Building a superpotential for the Lennard-Jones (12,4) potential, one function at a time

In the continuum in three dimensions, H = −∇² + V(r) (ħ = 1, mass ½), with V(r) = 150(1/(2r¹²) − 3/(2r⁴)). Bound the lowest level E with ℓ = 0 and with ℓ = 1 by factorizing H. Errors are relative to the binding energy.

Bounds are rounded outwards (lower ones down, upper ones up). Errors come from the printed numbers, unless stated otherwise.

For ℓ = 0 and any φ(r), let A = d/dr − 1/r + φ. On reduced radial functions H = A†A + L, where L = V + φ′ + 2φ/r − φ², so E ≥ inf L (Barta), as A†A ≥ 0. If the solution of Au = 0 has a finite norm and energy, it gives the upper bound ⟨L⟩. Maximizing inf L is a convex problem. Of 30 candidate terms, each step adds the one that does best and can be rounded and proved in interval arithmetic, with near ties going to the shorter formula. A few of the others, picked by rank, are compared with it, using unrounded and uncertified optima. The tables give each step's bounds, L at a few radii, and the time to round and prove the lower bound. Errors are measured from the middle of the node count's interval.

1. Alone, r e^(−4r²) leaves an error of 48%. Using 1/r⁶ instead would make it about the same, and using e^(−5r) instead would make it 1.1 times as large. With φ = −134r e^(−4r²), L = 75/r¹² − 225/r⁴ − 402e^(−4r²) + 1072r²e^(−4r²) − 17956r²e^(−8r²) ≥ −143.9, tightest at r ≈ 0.99.
2. Adding r/(4 + r²) removes 95% of the error. That gain would be 99.9% as large with r e^(−0.5r), 99% with e^(−0.2r) and 18% with 1/r⁶. With φ = −428r e^(−4r²) + 29.8r/(4 + r²), L = 75/r¹² − 225/r⁴ + 89.4/(4 + r²) − 947.64r²/(4 + r²)² − 1284e^(−4r²) + 3424r²e^(−4r²) + 25508.8r²e^(−4r²)/(4 + r²) − 183184r²e^(−8r²) ≥ −100, tightest at r ≈ 0.95 and 1.2.
3. Adding 1/r⁶ removes 72% of the error. That gain would be 6.3% as large with e^(−5r), 4.1% with 1/r³ and 2.0% with a constant. With φ = −89r e^(−4r²) + 35.3r/(4 + r²) − 7.56/r⁶, L = 17.8464/r¹² + 30.24/r⁷ − 225/r⁴ + 533.736/(r⁵(4 + r²)) + 105.9/(4 + r²) − 1316.69r²/(4 + r²)² − 1345.68e^(−4r²)/r⁵ − 267e^(−4r²) + 712r²e^(−4r²) + 6283.4r²e^(−4r²)/(4 + r²) − 7921r²e^(−8r²) ≥ −98.21, tightest at r ≈ 0.90 and 1.1.
4. Adding r e^(−5r) removes 99% of the error. That gain would be 99.5% as large with e^(−5r). With φ = −0.7r e^(−4r²) + 38.704r/(4 + r²) − 8.5335/r⁶ − 194.34r e^(−5r), φ′ = 0.7(8r² − 1)e^(−4r²) − 38.704(2 + r)(r − 2)/(4 + r²)² + 51.201/r⁷ + 194.34(5r − 1)e^(−5r) and L ≥ −97.5324, tightest at r ≈ 1.1 and 1.3.

A validated node count gives −97.5279759 < E < −97.5279758.
step | lower | error | upper | error | L(0.9) | L(0.98) | L(1) | L(1.1) | L(1.2) | time
1 | −143.9 | 48% | u ∉ L² | – | −81.4 | −142.8 | −143.8 | −124.1 | −96.8 | 40 ms
2 | −100 | 2.5% | ∞ | – | −93.0 | −99.3 | −98.8 | −99.3 | −99.6 | 40 ms
3 | −98.21 | 0.70% | −97.504 | 0.025% | −98.21 | −97.77 | −97.79 | −98.20 | −97.43 | 90 ms
4 | −97.5324 | 0.0045% | −97.5279722 | 3.7×10⁻⁶% | −97.5282 | −97.5295 | −97.5300 | −97.5319 | −97.5282 | 0.2 s

Refitting without one term multiplies the final unrounded error by 1.3 (r e^(−4r²)), 1800 (r/(4 + r²)), 560 (1/r⁶) and 160 (r e^(−5r)). At step 3 the dual optimum (uncertified), the lowest-energy distribution that these terms can't rule out, puts probabilities 0.12 and 0.88 at r ≈ 0.896 and 1.11. Its ⟨r⟩ ≈ 1.08 and ⟨V⟩ ≈ −120 compare with the true 1.09 and −120.

For ℓ = 1, L = V + φ′ + 4φ/r − φ².

1. Alone, r/(25 + r²) leaves an error of 50%. Using r/√(25 + r²) instead would make it about the same, and using r e^(−0.04r²) instead would make it about the same. With φ = 64r/(25 + r²), L = 75/r¹² − 225/r⁴ + 320/(25 + r²) − 4224r²/(25 + r²)² ≥ −144, tightest at r ≈ 1.0.
2. Adding r e^(−4r²) removes 61% of the error. That gain would be 84% as large with 1/r⁶. With φ = 110r/(25 + r²) − 284r e^(−4r²), L = 75/r¹² − 225/r⁴ + 550/(25 + r²) − 12320r²/(25 + r²)² − 1420e^(−4r²) + 2272r²e^(−4r²) + 62480r²e^(−4r²)/(25 + r²) − 80656r²e^(−8r²) ≥ −114.7, tightest at r ≈ 0.99.
3. Adding r e^(−0.5r) removes 87% of the error. That gain would be 99.9% as large with e^(−0.2r). With φ = 60r/(25 + r²) − 412r e^(−4r²) + 7.2r e^(−0.5r), φ′ = −60(5 + r)(r − 5)/(25 + r²)² + 412(8r² − 1)e^(−4r²) + 3.6(2 − r)e^(−0.5r) and L ≥ −98.2, tightest at r ≈ 0.95 and 1.2.

A validated node count gives −95.81 < E < −95.80.
step | lower | error | upper | error | L(0.9) | L(0.98) | L(1) | L(1.1) | L(1.2) | time
1 | −144 | 50% | ∞ | – | −70.1 | −142.1 | −143.9 | −125.0 | −96.7 | 20 ms
2 | −114.7 | 20% | ∞ | – | −78.0 | −114.4 | −114.5 | −103.3 | −89.3 | 70 ms
3 | −98.2 | 2.5% | ∞ | – | −90.0 | −97.7 | −97.1 | −97.1 | −98.0 | 0.1 s

At step 3 the dual optimum (uncertified), the lowest-energy distribution that these terms can't rule out, puts probabilities 0.4229 and 0.5771 at r ≈ 0.9618 and 1.184. Its ⟨r⟩ ≈ 1.09 and ⟨V⟩ ≈ −121 compare with the true 1.09 and −120.